Second-order perturbation theory made rigorous: a lower bound on the ³P° energy of S¹²⁺

In S¹²⁺, N = 4 electrons move around a fixed nucleus of charge Z = 16. In atomic units their nonrelativistic Hamiltonian is H = Σ h_i + Σ 1/r_ij, with h = −½∇² − Z/r and the second sum over the 6 pairs. We bound E, the lowest energy with total spin S = 1, orbital angular momentum L = 1 and odd parity, in the continuum and not just in a basis set. H conserves those and the z components of S and L, so we fix them all. States and levels of H always mean those of this sector. Working is shown rounded, but the final bounds have been verified in interval arithmetic from the exact integrals. Bounds on E are rounded outwards, and the windows between them come from the printed numbers. Some other working uses unrounded values, so its last digits may not match, and a number printed as zero may only be small.

Shells and pairs
The levels of h are −Z²/2n², which is −128 for the K shell (1s) and −32 for the L shell (2s and 2p). Call everything orthogonal to them external, or X. There h ≥ −Z²/18 = −14.22. The lowest occupation of the shells is K²L², with a one-electron energy of −(5/4)Z² = −320. Its only ³P° term comes from the configuration 1s² 2s 2p. Call it Φ. Here are the hydrogenic pair states ψ, with the mean number of pairs that Φ has in each. The last column is the squared norm of the part of ψ/r₁₂ in which both electrons are external.
pair | number | ⟨r₁₂⟩ | ⟨1/r₁₂⟩ | both external
1s² ¹S | 1 | 0.1367 | 10.00 | 49.0
1s2s ¹S | 1/2 | 0.3857 | 3.709 | 9.31
1s2s ³S | 3/2 | 0.3913 | 3.007 | 0.253
1s2p ¹P° | 1/2 | 0.3193 | 4.158 | 4.83
1s2p ³P° | 3/2 | 0.3363 | 3.612 | 1.12
2s2p ³P° | 1 | 0.5566 | 2.125 | 0.408

The upper bound
Summed over the pairs, the repulsion is 10.00 + (1/2)·3.709 + (3/2)·3.007 + (1/2)·4.158 + (3/2)·3.612 + 2.125 = 25.99, so the hydrogenic state has the energy −294.01. With Z − q in place of Z in its orbitals, it has −(5/4)(Z² − q²) + 1.624(Z − q). That is least at q = 0.650, and gives E ≤ −294.54. Hydrogenic orbitals with the separate charges 15.7 for 1s, 14.8 for 2s and 14 for 2p, made orthogonal in order of n, give E ≤ −294.90.

Floors under the other states
Bazley's inequality says that 1/r₁₂ ≥ Π(Π r₁₂ Π)⁻¹Π for any projector Π on pair states. For each pair we may choose Π according to where the other electrons are, since that commutes with everything that acts on the pair. Take Π to project on the KK, KL or LL pair states, whichever makes the number of K electrons 2. The resulting Hamiltonian conserves the occupation of the shells. With two K electrons, each pair within the K and L shells keeps a repulsion of 1/⟨r₁₂⟩. All other pairs keep nothing.

In K²LX, the K and L electrons must have spin 1/2. Of such terms, 1s² 2s ²S keeps the least repulsion, 7.314 + (1/2)·2.593 + (3/2)·2.555 = 12.44. In the same way, each other occupation that occurs in the sector has a floor under its energy.
occupation | one-electron energy ≥ | lowest term | repulsion kept | floor
K²LX | −302.22 | 1s² 2s ²S | 12.44 | −289.78
K²X² | −284.44 | 1s² ¹S | 7.31 | −277.13
KL³ | −224.00 | – | 0 | −224.00
KL²X | −206.22 | – | 0 | −206.22
KLX² | −188.44 | – | 0 | −188.44
L⁴ | −128.00 | – | 0 | −128.00
L³X | −110.22 | – | 0 | −110.22
L²X² | −92.44 | – | 0 | −92.44
Of the remaining occupations that symmetry doesn't rule out, KX³ has the lowest floor, −170.67.
Φ itself keeps a repulsion of 20.27, for an energy of −299.73. So far, then, E ≥ −299.74.

Treating Φ exactly
We needn't give up any repulsion in Φ. Let μ = ⟨Φ|H|Φ⟩ = −294.01, and let R = (H − μ)Φ be the residual. Divide the states orthogonal to Φ into parts, such that H is at least the operator that equals μ + g_c on part c, and let w_c be the squared norm of R in that part. For a state aΦ + Σ χ_c, completing the square in each χ_c gives
⟨H − μ + x⟩ ≥ x|a|² + Σ [2 Re(a⟨χ_c|R⟩) + (x + g_c)|χ_c|²] ≥ [x − Σ w_c/(x + g_c)]|a|².
So E ≥ μ − x whenever every x + g_c is positive and x ≥ Σ w_c/(x + g_c). This is the Feshbach–Schur, or Löwdin, bound. Each gap g_c is a floor less μ.

Since Φ is an eigenstate of Σ h_i, R is just the part of (Σ 1/r_ij)Φ that is orthogonal to Φ. Its weight in KLX² is (1/2)·9.31 + (3/2)·0.253 + (1/2)·4.83 + (3/2)·1.12 = 9.13. Its weight in K²LX can be estimated from the spherical mean Y(r) of the potential that an outer electron feels from the others. The external part of Y times its orbital has a squared norm of ⟨Y²⟩ less the part within K and L, which is 114.8 − 95.65 = 19.1 for 2s and 124.6 − 107.4 = 17.2 for 2p. That adds up to 36.3 over the outer electrons, and with exchange and the other moves it is 27.3. Its whole squared norm is the variance σ² = 109, and the lowest gap is g = 4.24. Temple's inequality would give x = σ²/g = 25.7. Our inequality with a single part needs x(x + 4.24) = 109, or x = 8.54. But not all of R lies at the lowest floor. With one part for each occupation, x = 3.93:
part | weight w | gap g | w/(x + g)
K²LX | 27.3 | 4.24 | 3.34
K²X² | 0.408 | 16.88 | 0.02
KL³ | 2.99 | 70.01 | 0.04
KL²X | 17.7 | 87.79 | 0.19
KLX² | 9.13 | 105.6 | 0.08
L⁴ | 0.149 | 166.0 | 0.00
L³X | 2.25 | 183.8 | 0.01
L²X² | 49.0 | 201.6 | 0.24

Step 1
We can divide a part further by the hydrogenic shell n of its external electrons, counting the continuum as n = ∞. Beyond shell n, each has h ≥ −Z²/2(n + 1)². At each step we try separating the next shell wherever we can, as far as n = 4 for one external electron and n = 3 for two.

Fixing the angular momentum l of a lone external electron fixes the parity of the others and limits their L, which can rule out their lowest term. In each part of K²LX that isn't yet divided by l, we try separating the l with the most weight among those that would raise the floor.

The Hamiltonian H′ behind the floors discards D = H − H′ ≥ 0, whose mean in Φ is Δ = 25.99 − 20.27 = 5.72. With P = |Φ⟩⟨Φ|, our bound amounts to dropping (1 − P)D(1 − P). If we drop (1 − τP)D(1 − τP) instead, R is multiplied by τ, and Φ loses (1 − τ)²Δ. Writing s = Σ w_c/(x + g_c), the condition becomes x ≥ (1 − τ)²Δ + τ²s, which at the best τ is x ≥ sΔ/(s + Δ).

Of the seven divisions that we try, we list the best two.
try | x falls by
separate n = 3 in K²LX | 0.86
separate l = 0 in K²LX | 0.11
use the discarded repulsion | 1.38
So we use the discarded repulsion. Then x = 2.55, with s = 4.62.

Step 2
Of the seven divisions that we try, we list the best three.
try | x falls by
separate n = 3 in K²LX | 0.45
separate l = 0 in K²LX | 0.06
separate n = 3 in L²X² | 0.00
So we separate n = 3 in K²LX. Then x = 2.11, with:
part | weight w | gap g | w/(x + g)
K²LX with n = 3 for X | 7.25 | 4.24 | 1.14
K²LX with n ≥ 4 for X | 20.0 | 10.46 | 1.60

Step 3
The floors don't need any repulsion in Φ. So where Π would put a pair's electron back in the L shell to make K²L², we can instead project on pairs with that electron in shell n = 3. The largest eigenvalue of r₁₂ is under 13.62/Z with a K partner and 16.81/Z with an L partner, so that shell's floor in K²LX rises by 16(2/13.62 + 1/16.81) = 3.30. But Φ then keeps only its KK repulsion, so Δ grows to 18.67.

Of the eight divisions that we try, we list the best three.
try | x falls by
separate l = 0 in K²LX with n = 3 for X | 0.02
separate n = 4 in K²LX | 0.10
separate l = 0 in K²LX with n ≥ 4 for X | 0.02
let the n = 3 electron of K²LX feel the repulsion | −0.38
So we separate n = 4 in K²LX. Then x = 2.01, with:
part | weight w | gap g | w/(x + g)
K²LX with n = 4 for X | 2.19 | 10.46 | 0.18
K²LX with n ≥ 5 for X | 17.9 | 13.34 | 1.16

Step 4
Of the eight divisions that we try, we list the best three.
try | x falls by
separate l = 0 in K²LX with n = 3 for X | 0.02
separate l = 0 in K²LX with n ≥ 5 for X | 0.01
separate n = 3 in L²X² | 0.01
let the n = 3 electron of K²LX feel the repulsion | −0.31
We keep a try only if it lowers x by at least 1.2%, before rounding. Here none does, so we stop.

The proof
Take x = 2.02. The lowest gap of any state is 4.24, so every x + g_c is positive, and Σ w_c/(x + g_c) = 7.2527/6.2552 + 2.1856/12.477 + 17.860/15.357 + 0.40764/18.904 + 2.9895/72.034 + 17.729/89.811 + 9.1340/107.59 + 0.14920/168.03 + 2.2513/185.81 + 49.045/203.59 = 3.097. With Δ = 5.720, that makes sΔ/(s + Δ) = 2.009 ≤ x. So E ≥ μ − 2.02, with μ ≥ −294.02.

Result
−296.04 ≤ E ≤ −294.90. The window of 1.14 is 4.4% of the hydrogenic state's repulsion, where Bazley's inequality alone left 4.84.